Counting the bound states of the well e^(−r) − e^(−4r)/2

In the continuum in three dimensions, H = −∇² + V(r) (ħ = 1, mass ½), with V(r) = −150(e^(−r) − e^(−4r)/2). For E = 0, −10 and −34, limit the number N(ℓ) of levels below E with angular momentum ℓ, and the total Σ(2ℓ + 1)N(ℓ).

Limits and their constants are rounded outwards to the digits shown (lower ones down, upper ones up), before being turned into whole counts. The tables' limits and the percentages come from the printed numbers.

In t = ln r, N(ℓ) counts the levels of −d²/dt² − q below −λ², where λ = ℓ + ½ and q = r²(E − V). At E = 0, q = 75r²(2 − e^(−3r))e^(−r), which peaks at r ≈ 2.0. As q ≤ 81.11 ≤ 9.5², only ℓ ≤ 8 can count (Hardy). Each nodal interval needs its own share of ∫q₊^p dt, where q₊ = max(q, 0) (Bargmann for p = 1, otherwise Glaser–Martin–Grosse–Thirring):
∫q₊ dt = 2325/16 ≈ 145.31, times 1/2, gives N ≤ 72.66/λ
∫q₊² dt = 16854507/2048 ≈ 8229.7, times 3/16, gives N ≤ 1543.1/λ³
∫q₊⁴ dt ≈ 3.8084×10⁷, times 945/8192, gives N ≤ 4394000/λ⁷
Solvable wells in t, with y ∝ r^b, give both limits. Pöschl and Teller's c + Ay/(1 + y)² has ⌈(√(A + b²/4) − 2√(λ² − c))/b − ½⌉ levels. A negative count means none. Interval arithmetic proves:
(a) Aimed at ℓ = 6, y = r/1.9 allows q ≥ −192.15 + 1080y/(1 + y)², so N ≥ ⌈32.367 − 2√(λ² + 192.15)⌉.
(b) Aimed at ℓ = 0, y = (r/1.6)² allows q ≥ −8.53 + 308y/(1 + y)², so N ≥ ⌈8.289 − √(λ² + 8.53)⌉.
(c) Aimed at ℓ = 6, y = (r/1.9)^(5/2) allows q ≤ 15.12 + 284y/(1 + y)², so N ≤ ⌈6.260 − 4√(λ² − 15.12)/5⌉ for λ² > 15.12.
(d) Aimed at ℓ = 0, y = (r/1.9)² allows q ≤ 340y/(1 + y)², so N ≤ ⌈8.734 − λ⌉.
The table has the three integral limits that depend on λ, which are to be rounded down, and the lettered ones, which are to be rounded up. Then come the range that all the limits prove, and the true N from a validated node count.
ℓ | p=1 | p=2 | p=4 | (a) | (b) | (c) | (d) | proved | N
0 | 145.4 | 12400 | 563000000 | 4.62 | 5.32 | none | 8.24 | 6–9 | 7
1 | 48.5 | 458 | 258000 | 4.48 | 5.005 | none | 7.24 | 6–8 | 7
2 | 29.1 | 98.8 | 7200 | 4.19 | 4.44 | none | 6.24 | 5–7 | 6
3 | 20.8 | 35.991 | 683 | 3.77 | 3.73 | none | 5.24 | 4–6 | 5
4 | 16.2 | 16.94 | 118 | 3.21 | 2.92 | 4.45 | 4.24 | 4–5 | 4
5 | 13.3 | 9.28 | 28.9 | 2.54 | 2.06 | 3.15 | 3.24 | 3–4 | 3
6 | 11.2 | 5.62 | 8.97 | 1.74 | 1.16 | 2.10 | 2.24 | 2–3 | 2
7 | 9.69 | 3.66 | 3.30 | 0.84 | 0.24 | 1.13 | 1.24 | 1–2 | 1
8 | 8.55 | 2.52 | 1.38 | −0.16 | −0.70 | 0.22 | 0.24 | 0–1 | 1
The total, 220, is bracketed by 6 + 18 + 25 + 28 + 36 + 33 + 26 + 15 = 187 and 9 + 24 + 35 + 42 + 45 + 44 + 39 + 30 + 17 = 285. For ℓ ≤ 8, Bargmann alone allows 1275, and all the integrals 944. Numerically, as λ rises from ½, N drops at λ ≈ 1.59, 2.91, 4.14, 5.29, 6.40, 7.47 and 8.51. These have Σλ ≈ 36.31 and Σλ³ ≈ 1543, which are 50% and 99.99% of their Lieb–Thirring limits, 72.66 and 1543.1.

At E = −10, q = 5r²(−2 + 30e^(−r) − 15e^(−4r)), which peaks at r ≈ 1.5 and vanishes at 2.71. As q ≤ 52.48 ≤ 7.5², only ℓ ≤ 6 can count. The integrals are about 71.565, 2647.5 and 5173100, so N ≤ 35.79/λ, 496.5/λ³ and 596800/λ⁷.
Morse's c + A(2y − y²) has ⌈(√A − √(λ² − c))/|b| − ½⌉ levels.
(a) Aimed at ℓ = 4, y = (r/1.5)^(5/4) allows q ≥ −10.21 + 62(2y − y²), so N ≥ ⌈5.799 − 4√(λ² + 10.21)/5⌉.
(b) Aimed at ℓ = 0, y = (r/1.6)^(3/2) allows q ≥ −1.16 + 50(2y − y²), so N ≥ ⌈4.214 − 2√(λ² + 1.16)/3⌉.
(c) Aimed at ℓ = 4, y = (r/1.3)³ allows q ≤ 7.35 + 204y/(1 + y)², so N ≤ ⌈4.288 − 2√(λ² − 7.35)/3⌉ for λ² > 7.35.
(d) Aimed at ℓ = 0, y = (r/1.1)^(5/2) allows q ≤ 0.08 + 280y/(1 + y)², so N ≤ ⌈6.212 − 4√(λ² − 0.08)/5⌉.
ℓ | p=1 | p=2 | p=4 | (a) | (b) | (c) | (d) | proved | N
0 | 71.6 | 3980 | 76400000 | 3.21 | 3.42 | none | 5.89 | 4–6 | 4
1 | 23.9 | 148 | 35000 | 2.97 | 2.98 | none | 5.04 | 3–6 | 4
2 | 14.4 | 31.8 | 978 | 2.55 | 2.39 | none | 4.23 | 3–5 | 3
3 | 10.3 | 11.6 | 92.8 | 2.007 | 1.77 | 2.82 | 3.43 | 3 | 3
4 | 7.96 | 5.45 | 15.98 | 1.38 | 1.12 | 1.90 | 2.62 | 2 | 2
5 | 6.51 | 2.99 | 3.93 | 0.71 | 0.47 | 1.10 | 1.82 | 1–2 | 1
6 | 5.51 | 1.81 | 1.22 | 0.004 | −0.18 | 0.35 | 1.02 | 1 | 1
The total, 94, is bracketed by 4 + 9 + 15 + 21 + 18 + 11 + 13 = 91 and 6 + 18 + 25 + 21 + 18 + 22 + 13 = 123.

At E = −34, q = r²(−34 + 150e^(−r) − 75e^(−4r)), which peaks at r ≈ 0.92 and vanishes at 1.48. As q ≤ 20.22 ≤ 4.5², only ℓ ≤ 3 can count. The integrals are about 23.482, 328.67 and 94314, so N ≤ 11.75/λ, 61.63/λ³ and 10880/λ⁷.
(a) Aimed at ℓ = 0, y = (r/0.92)^(3/2) allows q ≥ −1.86 + 20(2y − y²), so N ≥ ⌈2.481 − 2√(λ² + 1.86)/3⌉.
(b) Aimed at ℓ = 2, y = (r/0.85)³ allows q ≤ 1.95 + 76y/(1 + y)², so N ≤ ⌈2.449 − 2√(λ² − 1.95)/3⌉ for λ² > 1.95.
(c) Aimed at ℓ = 0, y = (r/0.83)^(5/2) allows q ≤ 0.11 + 84y/(1 + y)², so N ≤ ⌈3.200 − 4√(λ² − 0.11)/5⌉.
ℓ | p=1 | p=2 | p=4 | (a) | (b) | (c) | proved | N
0 | 23.5 | 494 | 1400000 | 1.51 | none | 2.91 | 2–3 | 2
1 | 7.84 | 18.3 | 637 | 1.12 | 2.09 | 2.03 | 2–3 | 2
2 | 4.70 | 3.95 | 17.9 | 0.58 | 1.07 | 1.22 | 1–2 | 1
3 | 3.36 | 1.44 | 1.70 | −0.03 | 0.31 | 0.42 | 0–1 | 1
The total, 20, is bracketed by 2 + 6 + 5 = 13 and 3 + 9 + 10 + 7 = 29.